Coupled CH₃ and CD₃ tops in 1,1-dimethylcyclopropane

In 1,1-dimethylcyclopropane (SMILES CC1(C)CC1), top 1 is a CH₃ on C and top 2 a CD₃ on C. Let φᵢ be top i's angle from the potential's minimum, right-handed about the bond that points out to it. With pᵢ = −i∂/∂φᵢ, yᵢ = 1 − cos 3φᵢ and sᵢ = sin 3φᵢ, the model on the torus is, in cm⁻¹,

H = 5.44p₁² + 2.83p₂² − 0.13p₁p₂ + 588y₁ + 588y₂ + 42y₁y₂ − 45s₁s₂.

The potential was fitted to MP2/def2-TZVP energies of relaxed structures (rms error 4 cm⁻¹), and the kinetic terms come from the moments of inertia; the rounded numbers define H. Each pᵢ is conserved modulo 3. Let E(σ₁,σ₂) be the lowest level with pᵢ ≡ σᵢ, and bound E(0,0), E(1,0), E(0,1), E(1,1) and E(1,−1) well enough to order them. All claims are about this model, not about experiment.

Bounds, including derived ones and the separated tops' levels, are rounded outwards (lower ones down, upper ones up), unless marked ≈. The percentage comes from the printed numbers.

First separate the tops, using −0.13p₁p₂ ≥ −0.065(p₁² + p₂²), 42y₁y₂ ≥ 0 and −45s₁s₂ ≥ −22.5(s₁² + s₂²). Then H ≥ h₁ + h₂, with h₁ = 5.375p₁² + 588y₁ − 22.5s₁² and h₂ = 2.765p₂² + 588y₂ − 22.5s₂². Plane waves with a bounded tail give their two lowest levels from below: h₁ has 112.195 and 331.355 for σ = 0, and 112.195 and 331.354 for σ = ±1; h₂ has 80.978 and 240.353 for σ = 0, and 80.978 and 240.353 for σ = ±1. The sum of the two tops' lowest levels bounds a sector's lowest level. The smaller sum with one top excited, β, bounds its next level.

In every sector the separable bound is 193.173, and β = 352.548.

Against the upper bound E(0,0) ≤ 201.989442 found below, this is 8.82 too low (4.4% of E(0,0), in 400 ms), whereas the product state closest to the last Ritz vector below gives E(0,0) ≤ 202.058, 0.069 higher. Switching on one coupling at a time (uncertified), −0.13p₁p₂ moves the level by −0.0066 and leaves a slack of 1.6; 42y₁y₂ moves the level by 0.31 and leaves a slack of 0.31; −45s₁s₂ moves the level by −0.12 and leaves a slack of 6.9.

In waves with pᵢ = σᵢ + 3kᵢ, the diagonal is the kinetic energy plus 1218, and the elements for a step in (p₁, p₂) are −315 for ±(3, 0), −315 for ±(0, 3), 21.75 for ±(3, 3) and −0.75 for ±(3, −3). Keep |kᵢ| ≤ M. The Ritz vector's mean and variance, evaluated exactly, go into Temple's inequality with β. In the table it first beats the separable bound at M = 4, where it is 202.406 − 434.27/(352.548 − 202.406) ≈ 199.51 for E(0,0). Differences between sectors are taken before the levels' bounds are rounded.

M | E(0,0) | E(1,0) − E(0,0) | E(0,1) − E(0,0) | E(1,1) − E(1,−1) | time
1 | no bound | no bound | no bound | no bound | 8 ms
2 | [63, 236] | [−179, 174] | [−176, 174] | [−186, 186] | 20 ms
3 | [181, 207] | [−27, 26] | [−27, 26] | [−30, 30] | 30 ms
4 | [199.5, 202.5] | [−3.2, 3.0] | [−3.4, 3.1] | [−3.8, 3.8] | 50 ms
5 | [201.80, 202.02] | [−0.23, 0.22] | [−0.29, 0.23] | [−0.31, 0.31] | 70 ms
6 | [201.9805, 201.9904] | [−0.011, 0.010] | [−0.015, 0.011] | [−0.016, 0.016] | 100 ms
7 | [201.98916, 201.98947] | [−0.00030, 0.00031] | [−0.00052, 0.00032] | [−0.0006, 0.0006] | 200 ms
8 | [201.989435, 201.989442] | [0.1×10⁻⁵, 1.4×10⁻⁵] | [−1.2×10⁻⁵, 0.7×10⁻⁵] | [−1.3×10⁻⁵, 1.3×10⁻⁵] | 300 ms
9 | [201.989441, 201.989442] | [7.06×10⁻⁶, 7.23×10⁻⁶] | [−1.8×10⁻⁷, 0.9×10⁻⁷] | [−1.9×10⁻⁷, 1.9×10⁻⁷] | 300 ms
10 | [201.989441, 201.989442] | [7.1431×10⁻⁶, 7.1447×10⁻⁶] | [1.1×10⁻⁹, 3.9×10⁻⁹] | [−2.0×10⁻⁹, 2.0×10⁻⁹] | 300 ms
11 | [201.989441, 201.989442] | [7.1438×10⁻⁶, 7.1440×10⁻⁶] | [3.020×10⁻⁹, 3.041×10⁻⁹] | [−1.5×10⁻¹¹, 1.5×10⁻¹¹] | 500 ms
12 | [201.989441, 201.989442] | [7.1438×10⁻⁶, 7.1439×10⁻⁶] | [3.0346×10⁻⁹, 3.0348×10⁻⁹] | [−9×10⁻¹⁴, 9×10⁻¹⁴] | 600 ms
13 | [201.989441, 201.989442] | [7.1438×10⁻⁶, 7.1439×10⁻⁶] | [3.0347×10⁻⁹, 3.0348×10⁻⁹] | [−4.7×10⁻¹⁶, 2.3×10⁻¹⁶] | 900 ms

The sign of E(1,0) − E(0,0) is fixed at M = 8, the sign of E(0,1) − E(0,0) is fixed at M = 10 and the sign of E(1,1) − E(1,−1) stays open. The splitting E(1,0) − E(0,0) is 214.16 to 214.17 kHz. For independent tops the splittings would add; here the mean of E(1,±1) departs from that by an amount in [−2.4×10⁻¹⁶, 6.6×10⁻¹⁶].

Gaps and ratios use the printed bounds unless stated. Intermediate decimals and uncertified values are each rounded from full precision. The conclusions use the row M = 13.